Raising a lower bound with cutting planes, one fixed square at a time: 8 electrons in 6 orbitals of glycolic acid with its C3–O5 bond stretched to 3.20 Å

Glycolic acid (C₂H₄O₃, SMILES OCC(=O)O, with its heavy atoms numbered from the left), with its C3–O5 bond stretched from 1.33 to 3.20 Å. Its heavy atoms lie in the xy plane. Bond lengths in Å: C3–O4 1.20. We keep 8 electrons in 6 localized RHF/6-31G* orbitals, and freeze the other 32. Filled in the mean field: 1 = σ(C3–O5), 2 = πz(C3–O4), 3 = π(C3–O4), 4 = pz(O5). Empty: 5 = πz*(C3–O4), 6 = σ*(O4–C3–O5).

Let a_p and b_p remove an up and a down electron from orbital p, and E_pq = a_p†a_q + b_p†b_q. Then H = Σ h_pq E_pq + ½ Σ (pq|rs) (E_pq E_rs − δ_qr E_ps) is defined by these rounded integrals, with h_pq = h_qp and (pq|rs) = (qp|rs) = (rs|pq). Any others are set to zero. That can drop small repulsion integrals, apart from their mean field, which we add to h. With that and the rounding, this H is only a model of the active space. Energies are in millihartree.
h11 = −2630, h22 = −3124, h33 = −3167, h44 = −2737, h55 = −2500, h66 = −2638, h13 = 8, h16 = −80, h24 = −1, h25 = 238, h36 = 155, h45 = 8
(11|11) = 463, (11|22) = 215, (11|33) = 226, (11|44) = 504, (11|55) = 257, (11|66) = 361, (22|22) = 630, (22|33) = 582, (22|44) = 138, (22|55) = 512, (22|66) = 400, (33|33) = 649, (33|44) = 151, (33|55) = 471, (33|66) = 423, (44|44) = 765, (44|55) = 154, (44|66) = 305, (55|55) = 561, (55|66) = 434, (66|66) = 456
(13|13) = 24, (14|14) = 24, (15|15) = 9, (16|16) = 162, (23|23) = 28, (25|25) = 139, (26|26) = 10, (35|35) = 14, (36|36) = 111, (46|46) = 10, (56|56) = 21
(11|13) = 21, (11|16) = 101, (11|25) = 33, (11|36) = 62, (22|13) = −19, (22|16) = −112, (22|25) = −112, (22|36) = −105, (33|13) = −12, (33|16) = −110, (33|25) = −111, (33|36) = −135, (44|13) = 58, (44|16) = 206, (44|25) = 13, (44|36) = 56, (44|45) = −8, (55|13) = −47, (55|16) = −139, (55|25) = 25, (55|36) = −8, (66|13) = −26, (66|16) = −62, (66|25) = 17, (66|36) = 20
(12|15) = 4, (12|26) = −4, (12|35) = −4, (12|56) = −5, (13|16) = 54, (13|25) = −28, (13|36) = −23, (14|34) = 5, (14|46) = 16, (15|23) = −6, (15|26) = −5, (15|35) = −6, (15|56) = −12, (16|25) = −20, (16|36) = 4, (16|45) = −4, (23|26) = −7, (23|35) = −10, (23|56) = 14, (25|36) = 98, (26|35) = 12, (26|56) = 4, (35|56) = 4

E₀ is the lowest energy of this finite-basis H for 8 electrons with total spin 0. ⟨H⟩ is linear in the moments γ_pq = ⟨E_pq⟩ and Γ(pq|rs) = ⟨E_pq E_rs⟩ − δ_qr γ_ps, the spin-free one- and two-electron reduced density matrices (RDMs). As H is real, we can take the state to be real, with γ_pq = γ_qp and Γ(pq|rs) = Γ(rs|pq) = Γ(qp|sr). Minimizing ⟨H⟩ over all values of the moments that meet a chosen set of necessary conditions is a semidefinite program, and gives a lower bound (the variational 2-RDM method, or bootstrap).

Our operators are the excitations E_pq, the triplet excitations M_pq = √6 b_p†a_q, the singlet pairs S_pq = b_q a_p + b_p a_q, the triplet pairs T_pq = √6 a_q a_p, the hole pairs S† and T†, and c_p = √2 a_p and c†. The square roots only clear fractions. Averaging a state over all directions of its spin leaves γ and Γ unchanged, so we always do so, for trial states too. Then γ and Γ determine the averages of our operators' products. Normal ordering gives
⟨M_pq†M_rs⟩ = 3δ_pr γ_qs − Γ(qp|rs) − 2Γ(qs|rp)
⟨S_pq†S_rs⟩ = Γ(pr|qs) + Γ(ps|qr)

The N-representability conditions that we impose are:
- Sum rules, two for the number of electrons and one for the total spin: Σ γ_pp = 8, Σ_r Γ(pq|rr) = 7γ_pq and Σ_r Γ(pr|rq) = −2γ_pq.
- Box bounds: 0 ≤ γ_pp ≤ 2, 0 ≤ Γ(pp|qq) ≤ 4, and any other γ is within ±1 and Γ within ±2.
- ⟨A†A⟩ ≥ 0 for each single operator A above.
- The square O†O has ⟨O†O⟩ ≥ 0 for every real combination O of the operators in a chosen basis, so that their moment matrix ⟨A†B⟩ is positive semidefinite. It has a block for each type of operator, and the constant 1 counts as type E. Complete blocks give the P (S, T), Q (S†, T†) and G (E, M) conditions.

This H is small enough to diagonalize, so we do that first. To make a trial state, we take the main kets of the exact lowest state, and optimize and round their amplitudes. This trial state, which we don't normalize, gives an upper bound. In its kets, pq creates the singlet pair a_p†b_q† + a_q†b_p†, and pp creates a_p†b_p†.
ψ = 200|11 22 33 44⟩ − 67|22 33 44 66⟩ − 28|16 22 33 44⟩ − 26|11 33 44 55⟩ − 16|11 22 44 66⟩ − 13|11 25 36 44⟩ + 11|13 22 44 66⟩ + 10|33 44 55 66⟩ + 6|11 25 33 44⟩ + 6|11 36 44 55⟩ + 5|11 25 44 66⟩ − 5|13 25 44 66⟩ − 5|25 33 44 66⟩ + 3|11 23 44 56⟩ − 3|12 33 44 56⟩ + 3|16 33 44 55⟩ − 2|13 22 44 55⟩ + |13 44 55 66⟩
Its energy is U ≈ −13805.224, and its correlation energy, counted from its first ket, is 108. The orbitals hold 1.77, 1.94, 1.96, 2.00, 0.06 and 0.27 electrons. By the gap we mean U minus the lower bound, and by a gain or loss a rise or fall of the lower bound. We also solve with complete blocks beforehand, and use that bound and E₀ to judge our progress and decide when to stop.

We start with these operators in the basis:
Complete blocks: E, S†, T†
The bound is then −13811.85.

Instead of enlarging the basis, we now add cutting planes: single conditions ⟨O†O⟩ ≥ 0, in which O has up to 5 terms with fixed coefficients. The most violated cut on a few operators is the lowest eigenvector of their moment matrix at the minimizer. We also try 1 − θ times that matrix plus θ times the trial state's, which favours an O that nearly annihilates ψ. The eigenvectors are scaled and rounded to integers.

If the square averages to −v at the minimizer and to s in ψ, then moving the minimizer a fraction v/(v + s) of the way to ψ satisfies the cut. So its gain has the ceiling gap × v/(v + s). At each step we search all the operators, in the basis or not, for small sets that give a violated cut, and shortlist up to ten by cheap estimates that use ψ. We make their cuts for θ = 0, 0.5, 0.8 and 0.95, and discard any that the minimizer satisfies. We try the rest by solving again, and keep the best. Those that we show or work through are picked afterwards: the winner, and a random sample that favours cuts from the same set. Choices are made before rounding, and ties or very near ties are broken arbitrarily. Gains, losses and computed bounds follow from the rounded gaps, so a very small gain or loss shows as zero. Moments, matrix entries, weights and other diagnostics are each rounded from unrounded values, so they can disagree in the last digits, or show as zero when small. Numbers are computed in floating point unless they are called proved. Proved bounds are rounded outwards, and the windows between them come from the printed numbers, as do percentages. By the minimizer we mean the optimal moments, taken near their analytic centre if they aren't unique.

The dual solution is a certificate: it writes ⟨H⟩ as the bound plus nonnegative terms, such as weighted squares. A term's slack is its value in ψ, so the slacks add up to the gap and show where the bound, or ψ, falls short. In a tight certificate, an operator's square can therefore have a large weight only if the operator nearly annihilates ψ. A certificate's split into squares isn't unique, so squares that we quote in different places can come from different splits.

Step 1. The gap is 6.63. We try 16 cuts, and show 8.
Slack in each block or other part of the certificate, leaving out any that rounds to zero: E 3.8, S† 2.2, T† 0.6.
The minimizer has Γ(56|56) = −0.08 (0.00 in ψ; coefficient 21 in ⟨H⟩, counting every term with this moment). For A = S55, B = S66, C = S11 and D = S22,
⟨A†A⟩ = 2Γ(55|55) = 0.062
⟨A†B⟩ = 2Γ(56|56) = −0.167, ⟨B†B⟩ = 2Γ(66|66) = 0.43
⟨A†C⟩ = 2Γ(15|15) = −0.086, ⟨B†C⟩ = 2Γ(16|16) = −1.16, ⟨C†C⟩ = 2Γ(11|11) = 3.45
⟨A†D⟩ = 2Γ(25|25) = −0.59, ⟨B†D⟩ = 2Γ(26|26) = −0.03, ⟨C†D⟩ = 2Γ(12|12) = 0.03, ⟨D†D⟩ = 2Γ(22|22) = 3.83
In ψ, these entries are 0.0721; −0.0036, 0.435; 0, −1.129, 3.46; −0.495, 0.00, 0, 3.83.
θ | O | ⟨O†O⟩ | in ψ | ceiling | gain
0 | 6A + 5B + 2C + D | −12 | 2.4 | 5.5 | 0.98
0.5 | 7A + 5B + 2C + D | −14 | 2.3 | 5.7 | 1.03
0.8 | 14A + 7B + 2C + 2D | −41 | 4.6 | 6.0 | 1.04
0.95 | 14A + 3B + 2D + C | −22 | 2.0 | 6.1 | 1.05
0.95 | 8 M25 + 3 M22 − M52 | −1.6 | 0.20 | 5.9 | 0.15
0.8 | 3 S55 + 3 S66 + S11 | −2.6 | 1.2 | 4.5 | 0.57
0.8 | 2 S16 − S55 − S66 | −0.31 | 0.35 | 3.1 | 0.25
0.95 | 8 S55 + S22 | −1.6 | 0.52 | 5.0 | 0.21
We keep the square of 14 S55 + 3 S66 + 2 S22 + S11. To see why S55 and S22 go together, note that S55|11 33 44 55⟩ = S22|11 22 33 44⟩. These kets have amplitudes −26 and 200 in ψ, so they cancel in S55 + 0.13 S22. Its square averages to 0.0081 in ψ, against 0.072 for S55 alone.

Step 2. The gap is 5.58. We try 15 cuts, and show 8.
The minimizer has Γ(15|65) = 0.04 (0.00 in ψ; coefficient −24 in ⟨H⟩). For A = S55, B = S16, C = S66 and D = S22,
⟨A†A⟩ = 2Γ(55|55) = 0.1048
⟨A†B⟩ = 2Γ(15|65) = 0.0838, ⟨B†B⟩ = Γ(11|66) + Γ(16|61) = 0.107
⟨A†C⟩ = 2Γ(56|56) = −0.0284, ⟨B†C⟩ = 2Γ(16|66) = 0.152, ⟨C†C⟩ = 2Γ(66|66) = 0.46
⟨A†D⟩ = 2Γ(25|25) = −0.5639, ⟨B†D⟩ = 2Γ(12|62) = −0.019, ⟨C†D⟩ = 2Γ(26|26) = −0.043, ⟨D†D⟩ = 2Γ(22|22) = 3.827
In ψ, these entries are 0.0721; 0, 0.105; −0.004, 0.143, 0.435; −0.4951, 0.001, 0.00, 3.83.
θ | O | ⟨O†O⟩ | in ψ | ceiling | gain
0 | 6A − 5B + 2C + D | −3.4 | 1.9 | 3.6 | 0.18
0.5 | 7A − 4B + 2C + D | −3.3 | 1.4 | 3.9 | 0.20
0.8 | 7A − 3B + D + C | −2.3 | 0.89 | 4.0 | 0.13
0.95 | 15A − 2B + 2D + C | −0.57 | 2.0 | 1.24 | 0.00
0.5 | 21 M25 − 11 M55 − 8 M16 − 3 M52 + 3 M61 | −25 | 2.8 | 5.0 | 0.08
0.95 | 17 M25 − 7 M55 − 2 M52 | −7.1 | 0.83 | 5.0 | 0.10
0 | 7 S55 − 4 S16 + S22 | −1.8 | 2.1 | 2.58 | 0.03
0 | 5 S16 − 4 S55 − 2 S66 | −0.69 | 2.6 | 1.17 | 0.02
We keep the square of 7 S55 − 4 S16 + 2 S66 + S22. Note that S16|16 22 33 44⟩ = S66|22 33 44 66⟩. These kets have amplitudes −28 and −67 in ψ, so they cancel in S16 − 0.42 S66. Its square averages to 0.061 in ψ, against 0.10 for S16 alone.

Step 3. The gap is 5.38. We try 18 cuts, and show 6.
Terms with most slack, taking at most one from each block: the square of E25 + 0.76 E36 − 0.34 E33 + 0.97 + … with weight 199 has 1.1; the square of S33† + 0.46 S22† + 0.41 S11† − 0.27 S13† + … with weight 53 has 0.7.
The minimizer has Γ(25|55) = −0.028 (−0.016 in ψ; coefficient 50 in ⟨H⟩) and Γ(55|55) = 0.056 (0.036 in ψ). For A = M25, B = M55 and C = M52,
⟨A†A⟩ = 3γ55 − 2Γ(22|55) − Γ(25|52) = 0.136
⟨A†B⟩ = −3Γ(25|55) = 0.084, ⟨B†B⟩ = 3γ55 − 3Γ(55|55) = 0.061
⟨A†C⟩ = −3Γ(25|25) = 0.84, ⟨B†C⟩ = 3γ25 − 3Γ(25|55) = 0.22, ⟨C†C⟩ = 3γ22 − 2Γ(22|55) − Γ(25|52) = 5.71
In ψ, these entries are 0.10937; 0.04703, 0.0726; 0.7426, 0.1557, 5.749.
θ | O | ⟨O†O⟩ | in ψ | ceiling | gain
0 | 8A − 6B − C | −2.3 | 0.83 | 4.0 | 0.11
0.5 | 8A − 5B − C | −2.0 | 0.48 | 4.3 | 0.11
0.8 | 8A − 4B − C | −1.7 | 0.26 | 4.7 | 0.10
0.95 | 17A − 7B − 2C | −5.8 | 0.83 | 4.7 | 0.08
0.5 | 13 S55 + 9 S66 + 3 S11 + 2 S22 + S33 | −13 | 6.0 | 3.7 | 0.22
0.5 | 14 S55 + 8 S66 + 3 S11 + 2 S22 | −7.4 | 5.7 | 3.0 | 0.12
We keep the square of 13 S55 + 9 S66 + 3 S11 + 2 S22 + S33. Note that S66|22 33 44 66⟩ = S11|11 22 33 44⟩. These kets have amplitudes −67 and 200 in ψ, so they cancel in S66 + 0.34 S11. Its square averages to 0.067 in ψ, against 0.44 for S66 alone.

Step 4. The gap is 5.16. We try 19 cuts, and show 6.
The minimizer has Γ(22|55) = 0.038 (0.025 in ψ) and Γ(25|55) = −0.025 (−0.016 in ψ; coefficient 50 in ⟨H⟩). For A = M25, B = M55 and C = M52,
⟨A†A⟩ = 3γ55 − 2Γ(22|55) − Γ(25|52) = 0.130
⟨A†B⟩ = −3Γ(25|55) = 0.0763, ⟨B†B⟩ = 3γ55 − 3Γ(55|55) = 0.076
⟨A†C⟩ = −3Γ(25|25) = 0.838, ⟨B†C⟩ = 3γ25 − 3Γ(25|55) = 0.21, ⟨C†C⟩ = 3γ22 − 2Γ(22|55) − Γ(25|52) = 5.71
In ψ, these entries are 0.10937; 0.04703, 0.0726; 0.7426, 0.1557, 5.749.
θ | O | ⟨O†O⟩ | in ψ | ceiling | gain
0 | 8A − 4B − C | −1.4 | 0.26 | 4.4 | 0.08
0.8 | 16A − 7B − 2C | −5.0 | 0.85 | 4.4 | 0.08
0.95 | 17A − 7B − 2C | −5.1 | 0.83 | 4.4 | 0.07
0.95 | 40 M25 − 16 M55 − 5 M52 + M61 | −37 | 4.3 | 4.6 | 0.13
0 | 8 S55 + 4 S25 + 2 S36 + S22 | −1.1 | 1.0 | 2.70 | 0.03
0.95 | 17 S55 + 7 S25 + 2 S22 | −0.82 | 0.22 | 4.1 | 0.00
We keep the square of 40 M25 − 16 M55 − 5 M52 + M61. Note that M25|11 33 44 55⟩ = −M52|11 22 33 44⟩. These kets have amplitudes −26 and 200 in ψ, so they cancel in M25 − 0.13 M52. Its square averages to 0.013 in ψ, against 0.11 for M25 alone.

Step 5. The gap is 5.03. We try 16 cuts, and show 7.
The minimizer has Γ(16|16) = −0.577 (−0.565 in ψ; coefficient 162 in ⟨H⟩) and Γ(36|36) = −0.162 (−0.129 in ψ; coefficient 111 in ⟨H⟩). For A = M16, B = M36, C = M61 and D = M63,
⟨A†A⟩ = 3γ66 − 2Γ(11|66) − Γ(16|61) = 0.6167
⟨A†B⟩ = −2Γ(13|66) − Γ(16|63) = 0.0981, ⟨B†B⟩ = 3γ66 − 2Γ(33|66) − Γ(36|63) = 0.088
⟨A†C⟩ = −3Γ(16|16) = 1.7301, ⟨B†C⟩ = −3Γ(16|36) = 0.275, ⟨C†C⟩ = 3γ11 − 2Γ(11|66) − Γ(16|61) = 5.068
⟨A†D⟩ = −3Γ(16|36) = 0.275, ⟨B†D⟩ = −3Γ(36|36) = 0.4855, ⟨C†D⟩ = 3γ13 − 2Γ(13|66) − Γ(16|63) = −0.014, ⟨D†D⟩ = 3γ33 − 2Γ(33|66) − Γ(36|63) = 5.13
In ψ, these entries are 0.5950; 0.1104, 0.060; 1.6936, 0.261, 5.090; 0.261, 0.388, 0.004, 5.13.
θ | O | ⟨O†O⟩ | in ψ | ceiling | gain
0 | 8A + 6B − 3C − D | −0.46 | 2.3 | 0.84 | 0.00
0.5 | 19A + 12B − 7C − 2D | −2.1 | 11 | 0.81 | 0.00
0.8 | 11A + 4B − 4C − D | −0.22 | 3.0 | 0.34 | 0.00
0 | 12 M35 − 5 M15 − 4 M65 − 2 M56 − M62 | −1.2 | 3.8 | 1.21 | 0.00
0.5 | 15 M16 + 13 M36 − 9 M66 − 7 M61 − 2 M63 | −7.7 | 4.5 | 3.2 | 0.05
0.5 | 8 S55 + 3 S25 − S16 + S22 + S36 | −0.94 | 0.42 | 3.5 | 0.03
0.95 | 33 S55 + 14 S25 + 4 S22 + S36 | −3.0 | 0.84 | 3.9 | 0.00
We keep the square of 15 M16 + 13 M36 − 9 M66 − 7 M61 − 2 M63. Note that M16|22 33 44 66⟩ = −M61|11 22 33 44⟩. These kets have amplitudes −67 and 200 in ψ, so they cancel in M16 − 0.34 M61. Its square averages to 0.032 in ψ, against 0.59 for M16 alone.

Step 6. The gap is 4.98. We try 17 cuts, and show 5.
The minimizer has Γ(25|25) = −0.275 (−0.248 in ψ; coefficient 139 in ⟨H⟩) and Γ(25|55) = −0.019 (−0.016 in ψ; coefficient 50 in ⟨H⟩). For A = S55, B = S25 and C = S22,
⟨A†A⟩ = 2Γ(55|55) = 0.07786
⟨A†B⟩ = 2Γ(25|55) = −0.0387, ⟨B†B⟩ = Γ(22|55) + Γ(25|52) = 0.050
⟨A†C⟩ = 2Γ(25|25) = −0.5504, ⟨B†C⟩ = 2Γ(22|25) = 0.1267, ⟨C†C⟩ = 2Γ(22|22) = 3.825
In ψ, these entries are 0.072088; −0.031354, 0.0465; −0.49507, 0.10377, 3.8318.
θ | O | ⟨O†O⟩ | in ψ | ceiling | gain
0 | 8A + 3B + C | −0.65 | 0.060 | 4.6 | 0.02
0.95 | 17A + 7B + 2C | −2.8 | 0.22 | 4.6 | 0.02
0.5 | 22 M25 + 9 M22 + 9 M36 − 3 M52 − M63 | −10 | 2.3 | 4.0 | 0.19
0.5 | 8 S55 + 3 S25 + S22 + S36 | −1.3 | 0.26 | 4.2 | 0.05
0.5 | 7 S55 + S22 + S36 | −0.61 | 0.64 | 2.43 | 0.02
We keep the square of 22 M25 + 9 M22 + 9 M36 − 3 M52 − M63. Since M36 puts an electron into the nearly full π(C3–O4), it nearly annihilates ψ, and its square averages to only 0.060 there.

With 6 cuts, the bound is −13810.01 and the gap is 4.79. We stop here, because our limited search finds no candidate that gains much, though a wider one might. These are the cuts' weights in the final certificate, and what each is now worth:
step | gain when added | weight now | loss if removed now
1 | 1.05 | 0 | 0.00
2 | 0.20 | 0.068 | 0.09
3 | 0.22 | 0.027 | 0.24
4 | 0.13 | 0 | 0.00
5 | 0.05 | 0.027 | 0.17
6 | 0.19 | 0.033 | 0.19
Putting the cuts' terms into the basis instead (15 more operators), so that the solver can choose the coefficients, leaves a gap of 4.55.

For comparison, we can always take the most violated cut that we find, with θ = 0. To offset the factors √6, we divide the violations in blocks M, T and T† by 3 before comparing them. That gives these cuts and gaps: 6 S55 + 5 S66 + 2 S11 + S22 → 5.65; 6 S55 − 4 S16 + S22 + S66 → 5.37; 13 S55 + 8 S66 + 3 S11 + 2 S22 + S33 → 5.16; 8 S55 + 4 S25 + 2 S36 + S22 → 5.13; 9 S55 − 5 S16 + 5 S25 + 2 S66 + S22 → 5.00; 8 M25 − 5 M16 − 4 M55 + 2 M61 − M52 → 4.98. After as many cuts, the search above had 4.79.

Completing every block, which gives all of P, Q and G, would leave a gap of 4.06. Adding the T1 and T2 conditions as well, ⟨O†O + OO†⟩ ≥ 0 for every cubic O, would leave 0.747.

The sum-of-squares certificate for the conditions that we chose, rounded to rational numbers and verified in exact arithmetic, proves E₀ ≥ −13810.02.

With the trial state, we have proved −13810.02 ≤ E₀ ≤ −13805.22, a window of 4.80, or 4.4% of ψ's correlation energy. Our earlier diagonalization gave E₀ ≈ −13805.89, so the lower bound is off by 4.13 and the upper by 0.67.